Three quarks of masses 3/2, 3/2 and 3 with a Coulomb strength of 0.4

In the 3D continuum (ħ = 1), with no exchange symmetry imposed, H = p₁²/3 + p₂²/3 + p₃²/6 + Σ (rᵢⱼ − 0.4/rᵢⱼ). Bound the lowest energy E at zero total momentum.

Final and intermediate bounds are rounded outwards (lower ones down, upper ones up), with their coefficients rounded in the safe direction. Gaps come from the printed numbers.

1. Sharing the kinetic energy. Each of these momenta is conjugate to its pair's separation, and is squared using p₁ + p₂ + p₃ = 0:
k₁₂ = p₁/2 − p₂/2, k₁₂² = p₁²/2 + p₂²/2 − p₃²/4
k₁₃ = 0.6p₁ − 0.4p₃, k₁₃² = 0.6p₁² − 0.24p₂² + 0.4p₃²
k₂₃ = 0.6p₂ − 0.4p₃, k₂₃² = −0.24p₁² + 0.6p₂² + 0.4p₃²
The kinetic energy is at least 62k₁₂²/147 + 50k₁₃²/147 + 50k₂₃²/147, term by term:
p₁²: (1/2)(62/147) + 0.6·(50/147) − 0.24·(50/147) = 1/3
p₂²: (1/2)(62/147) − 0.24·(50/147) + 0.6·(50/147) = 1/3
p₃²: −(1/4)(62/147) + 0.4·(50/147) + 0.4·(50/147) = 1/6

2. The pairs. H is at least the sum of three pair Hamiltonians, each its ak² plus its potential. If φu > 0 and Q = r(h − ε)(φu)/φ ≥ 0, then h ≥ ε, by Barta's inequality. The polynomial u is the series solution of Q = 0, cut off and rounded down.
As 62/147 ≥ 1/2.38, pair 12 is at least h/2.38, with h = −∇² − 0.952/r + 2.38r.
ε = 2.92, φ = exp(−2.8r): Q = −ru″ − (2 − 5.6r)u′ + (4.648 − 10.76r + 2.38r²)u.
Then u = 1 + 2.32r + 2.16r² + 0.970r³ gives Q ≥ 0.008 + 0.05536r + 0.00848r² + 3.084r³ − 5.297r⁴ + 2.308r⁵ ≥ 0, as 5.297² ≤ 4·3.084·2.308.
As 50/147 ≥ 1/2.94, pairs 13 and 23 are each at least h/2.94, with h = −∇² − 1.176/r + 2.94r.
ε = 3.15, φ = exp(−3r): Q = −ru″ − (2 − 6r)u′ + (4.824 − 12.15r + 2.94r²)u.
Then u = 1 + 2.41r + 2.32r² + 1.05r³ gives Q ≥ 0.004 + 0.01584r + 0.09018r² + 2.862r³ − 5.937r⁴ + 3.087r⁵ ≥ 0, as 5.937² ≤ 4·2.862·3.087.
So E ≥ 2.92/2.38 + 3.15/2.94 + 3.15/2.94 = 401/119 ≥ 3.369.

3. A Gaussian. Take ψ = exp(−(2r₁₂² + 3r₁₃² + 3r₂₃²)/2), and read its coefficients as conductances, with Laplacian
L = [5, −2, −3; −2, 5, −3; −3, −3, 6].
With node 3 grounded, its inverse is [5, 2; 2, 5]/21.
The resistances Rᵢⱼ are 6 (12), 5 (13) and 5 (23), over 21. Each component of rᵢⱼ has the variance Rᵢⱼ/2, so ⟨r⟩ = 2√(R/π) and ⟨1/r⟩ = 2/√(πR), while ⟨pᵢ²⟩ = 3Lᵢᵢ/2. The kinetic energy is (3/4)(5/(3/2) + 5/(3/2) + 6/3) = 13/2, Σ⟨1/r⟩ = 2√(21/π)·(1/√6 + 1/√5 + 1/√5) ≥ 6.7359, and Σ⟨r⟩ = 2(√6 + √5 + √5)/√(21π) ≤ 1.7044.

4. The upper bound. Stretching that state by t gives ⟨H⟩ ≤ 13/(2t²) + 1.7044t − 2.6943/t. At t = 1.7, E ≤ 3.562.

Result: 3.369 ≤ E ≤ 3.562. The gap is 8.6% of the trial state's kinetic energy, (13/2)/1.7² ≈ 2.25. Exact pair levels, which guided each ε, would give 3.477, and a basis of Gaussians gives 3.504 (both uncertified).

Second case. With no exchange symmetry imposed, H = p₁²/3 + p₂²/3 + p₃²/6 + Σ (rᵢⱼ − 0.6/rᵢⱼ).

1. Sharing the kinetic energy. As in the last case.

2. The pairs.
As 62/147 ≥ 1/2.38, pair 12 is at least h/2.38, with h = −∇² − 1.428/r + 2.38r.
ε = 2.29, φ = exp(−2.9r): Q = −ru″ − (2 − 5.8r)u′ + (4.372 − 10.7r + 2.38r²)u.
Then u = 1 + 2.186r + 1.922r² + 0.8073r³ gives Q ≥ 0.003992r + 0.000384r² + 2.2138r³ − 4.0638r⁴ + 1.9213r⁵ ≥ 0, as 4.0638² ≤ 4·2.2138·1.9213.
As 50/147 ≥ 1/2.94, pairs 13 and 23 are each at least h/2.94, with h = −∇² − 1.764/r + 2.94r.
ε = 2.27, φ = exp(−3.2r): Q = −ru″ − (2 − 6.4r)u′ + (4.636 − 12.51r + 2.94r²)u.
Then u = 1 + 2.31r + 2.16r² + 0.975r³ gives Q ≥ 0.016 + 0.02316r + 0.00366r² + 3.009r³ − 5.847r⁴ + 2.866r⁵ ≥ 0, as 5.847² ≤ 4·3.009·2.866.
So E ≥ 2.29/2.38 + 2.27/2.94 + 2.27/2.94 ≥ 2.506.

3. A Gaussian. As in the last case.

4. The upper bound. Stretching that state by t gives ⟨H⟩ ≤ 13/(2t²) + 1.7044t − 4.0415/t. At t = 1.57, E ≤ 2.739.

Result: 2.506 ≤ E ≤ 2.739. The gap is 8.8% of the trial state's kinetic energy, (13/2)/1.57² ≈ 2.64. Exact pair levels would give 2.591, and a basis of Gaussians gives 2.637 (both uncertified).